Slowest relaxation of a stirred mixture of 3 species

N particles react by
2A ⇌ 2C, k = 9 forward, 1 back
A + B ⇌ 2B, k = 1 forward, 1 back
2B ⇌ B + C, k = 3 forward, 1 back
B + C ⇌ 2C, k = 3 forward, 1 back
at rates k·nn′/N, or k·n(n − 1)/N for like reactants. Bound the master equation's least nonzero decay rate Δ, over all compositions, as N → ∞.

All bounds are rounded outwards (lower ones down, upper ones up). The percentage width comes from the printed bounds.

Write dp/dt = −Hp/N. Detailed balance holds at A:B:C = 1:1:3, so H is similar to a sum of positive terms hᵢⱼ, one for each pair of particles. Two particles: H = [[18,0,0,0,−2], [0,1,−2,0,0], [0,−1,8,−1,0], [0,0,−6,4,−2], [−18,0,0,−3,4]] on AA,AB,BB,BC,CC; and H = 0 on any other pair. So a pair term has norm at most 20.267.

Upper bounds. The fractions obey a′ = −18a² − ab + b² + 2c², b′ = ab − 4b² − 2bc + c², c′ = 18a² + 3b² + 2bc − 3c². Near an equilibrium, linear observables are eigenfunctions up to an error of order 1/√N, so each nonzero eigenvalue x of the linearized dynamics is at least Δ. Its matrix is minus the Jacobian. For example, by composition A:B:C,
1:1:3 has [[37,−1,−12], [−1,13,−4], [−36,−12,16]]/5, x(5x − 16)(x − 10) = 0, so Δ ≤ 16/5.

Lower bounds. H² sums products of pair terms that coincide (≥ 0), share one particle (T) or are disjoint (R ≥ 0). If T + tR ≥ κH for n particles and some fixed t, averaging over the n-subsets of N particles gives T + tR(n − 3)/(N − 3) ≥ κH(N − 2)/(n − 2). For large N the left side is at most H², so Δ ≥ κ/(n − 2). For n = 3, κ is the least generalized eigenvalue away from the zero mode. On the class of connected states on which H acts:
AAA,AAB,AAC,ABB,ABC,ACC,BBB,BBC,BCC,CCC: H = [[54,0,0,0,0,−2,0,0,0,0], [0,20,0,−2,0,0,0,0,−2,0], [0,0,18,0,0,0,0,0,0,−6], [0,−2,0,10,−1,0,−6,0,0,0], [0,0,0,−6,5,−2,0,−2,0,0], [−54,0,0,0,−3,4,0,0,0,0], [0,0,0,−2,0,0,24,−2,0,0], [0,0,0,0,−1,0,−18,16,−4,0], [0,−18,0,0,0,0,0,−12,12,−6], [0,0,−18,0,0,0,0,0,−6,12]], T = [[1944,0,0,0,0,−72,0,0,0,0], [0,74,0,−42,0,0,12,12,−20,12], [0,0,72,0,0,0,0,0,24,−48], [0,−42,0,44,−3,0,−150,10,4,0], [0,0,0,−18,8,−2,72,−24,4,0], [−1944,0,0,0,−3,72,0,6,0,0], [0,4,0,−50,4,0,408,−56,6,0], [0,36,0,30,−12,2,−504,214,−72,18], [0,−180,72,36,6,0,162,−216,150,−96], [0,108,−144,0,0,0,0,54,−96,114]], (κ − 36)(58κ⁸ − 2590κ⁷ + 39515κ⁶ − 231551κ⁵ + 257518κ⁴ + 1763580κ³ − 3919836κ² + 125956κ + 2700480) = 0, κ = −2.628
That proves nothing.

Lower bounds on Δ as n grows. Knabe's version uses only the n-particle gap ε and the pair term's norm, and the other columns are κ/(n − 2):
n | largest matrix | gap ε of H ≥ | Knabe (ε − 20.267)/(n − 2) | t = 0 | t = 1 | t = 100 | seconds
3 | 10 | 0.6284 | none | fails (≈ −2.6) | fails (≈ −2.6) | fails (≈ −2.6) | 0.01
4 | 15 | 1.309 | none | fails (≈ −1.2) | fails (≈ −0.53) | 2.57 | 0.01
5 | 21 | 2.21 | none | fails (≈ −0.60) | fails (≈ −0.0076) | 3.165 | 0.02
7 | 36 | 4.702 | none | fails (≈ −0.16) | 0.516 | 3.1903 | 0.03
10 | 66 | 10.16 | none | 0.0781 | 1.01 | 3.1951 | 0.04
15 | 136 | 23.87 | 0.277 | 0.226 | 1.67 | 3.1971 | 0.08
25 | 351 | 68.5 | 2.09 | 0.327 | 2.88 | 3.1984 | 0.7

So 3.1984 ≤ Δ ≤ 16/5, a width of 0.050% of the upper bound. A worst state (uncertified) at n = 25, t = 100 has mean composition 20:22:58%, against 20:20:60% for the best equilibrium above.